Inner projections for two electrons in a three-dimensional trap, with screened Coulomb repulsion

Two electrons in ℝ³ have H = ½(p₁² + p₂² + r₁² + r₂²) + V in oscillator units, with V = 10/(4r + r³) at distance r. E is the lowest level with relative angular momentum 4 (a singlet) and an unexcited centre of mass.

Bounds are rounded outwards (lower ones down, upper ones up). Gaps come from the printed numbers.

Write the state as f(r) times the free r⁴ exp(−r²/4). On f, H = 7 + K + V, and means ⟨…⟩ have the weight r¹⁰ exp(−r²/2). Here Krᵏ = k rᵏ − k(k + 9) rᵏ⁻², so Kr = −10/r + r and Kr² = −22 + 2r². Its levels are 0, 2, 4, … ⟨Krᵏ⟩ = 0 and ⟨r⟩ = μ = (256/63)√(2/π) ≈ 3.242198 give ⟨r⁻¹⟩ = (1/10)μ, ⟨r²⟩ = 11, ⟨r³⟩ = 12μ, ⟨r⁴⟩ = 143, ⟨r⁵⟩ = 168μ, ⟨r⁶⟩ = 2145 and ⟨r⁷⟩ = 2688μ.

Schwarz's inequality gives V ≥ |g⟩⟨g|/⟨g²/V⟩ for any g. Choosing g = (K − ε)f makes this weaker repulsion solvable: it lifts as many of K's levels above ε as the quadratic form G = ⟨fg⟩ + ⟨g²/V⟩ has negative directions. Try f = 1 + (1/4)r, with Kf = −(5/2)/r + (1/4)r and 1/V = (4r + r³)/10:
⟨f²⟩ = ⟨1 + (1/2)r + (1/16)r²⟩ = 1 + (1/2)μ + 11/16 = 27/16 + (1/2)μ
⟨f Kf⟩ = ⟨−(5/2)/r − 5/8 + (1/4)r + (1/16)r²⟩ = −(1/4)μ − 5/8 + (1/4)μ + 11/16 = 1/16
⟨(4r + r³)f²⟩ = ⟨4r + 2r² + (5/4)r³ + (1/2)r⁴ + (1/16)r⁵⟩ = 4μ + 22 + 15μ + 143/2 + (21/2)μ = 187/2 + (59/2)μ
⟨(4r + r³)f Kf⟩ = ⟨−10 − (5/2)r − (3/2)r² − (3/8)r³ + (1/4)r⁴ + (1/16)r⁵⟩ = 37/4 + (7/2)μ
⟨(4r + r³)(Kf)²⟩ = ⟨25/r + (5/4)r − r³ + (1/16)r⁵⟩ = (5/2)μ + (5/4)μ − 12μ + (21/2)μ = (9/4)μ.
So G ≈ 0.79199 − 7.4281ε + 18.914ε², which is never negative and proves nothing.

At ε = 0.246, one level must be lifted:
f = 1 + 0.24r − 0.014r²
g = −2.4/r + 0.062 + 0.18096r − 0.024556r²
⟨fg⟩ ≈ ⟨−2.4/r − 0.514 + 0.22944r + 0.0180064r² − 0.00842688r³ + 0.000343784r⁴⟩ ≈ −0.62887
⟨g²/V⟩ ≈ ⟨2.304/r − 0.11904 + 0.2300944r + 0.02636314r² − 0.07459577r³ + 0.01047586r⁴ + 0.003211357r⁵ − 0.0008887308r⁶ + 0.00006029971r⁷⟩ ≈ 0.62814.
G ≈ −0.00073 < 0, so E − 7 ≥ 0.246. Bazley's projection on 1, 2, 4, 8 and 16 of K's eigenfunctions gives 0.192, 0.232, 0.2448, 0.246349 and 0.2464331.

Building f from the first n of 1, r, r², …, with Rayleigh–Ritz in the same, encloses E − 7. Gaps are relative to V's shift of this level, about 0.246.
n | lower | upper | gap | time
2 | 0.2433 | 0.2467 | 1.4% | 40 ms
3 | 0.24629 | 0.24645 | 0.065% | 10 ms
4 | 0.2464334 | 0.2464361 | 0.0011% | 10 ms
6 | 0.24643571 | 0.24643604 | 0.00013% | 20 ms
8 | 0.2464360156 | 0.2464360238 | 3.3×10⁻⁶% | 30 ms
So 7.2464360156 ≤ E ≤ 7.2464360238.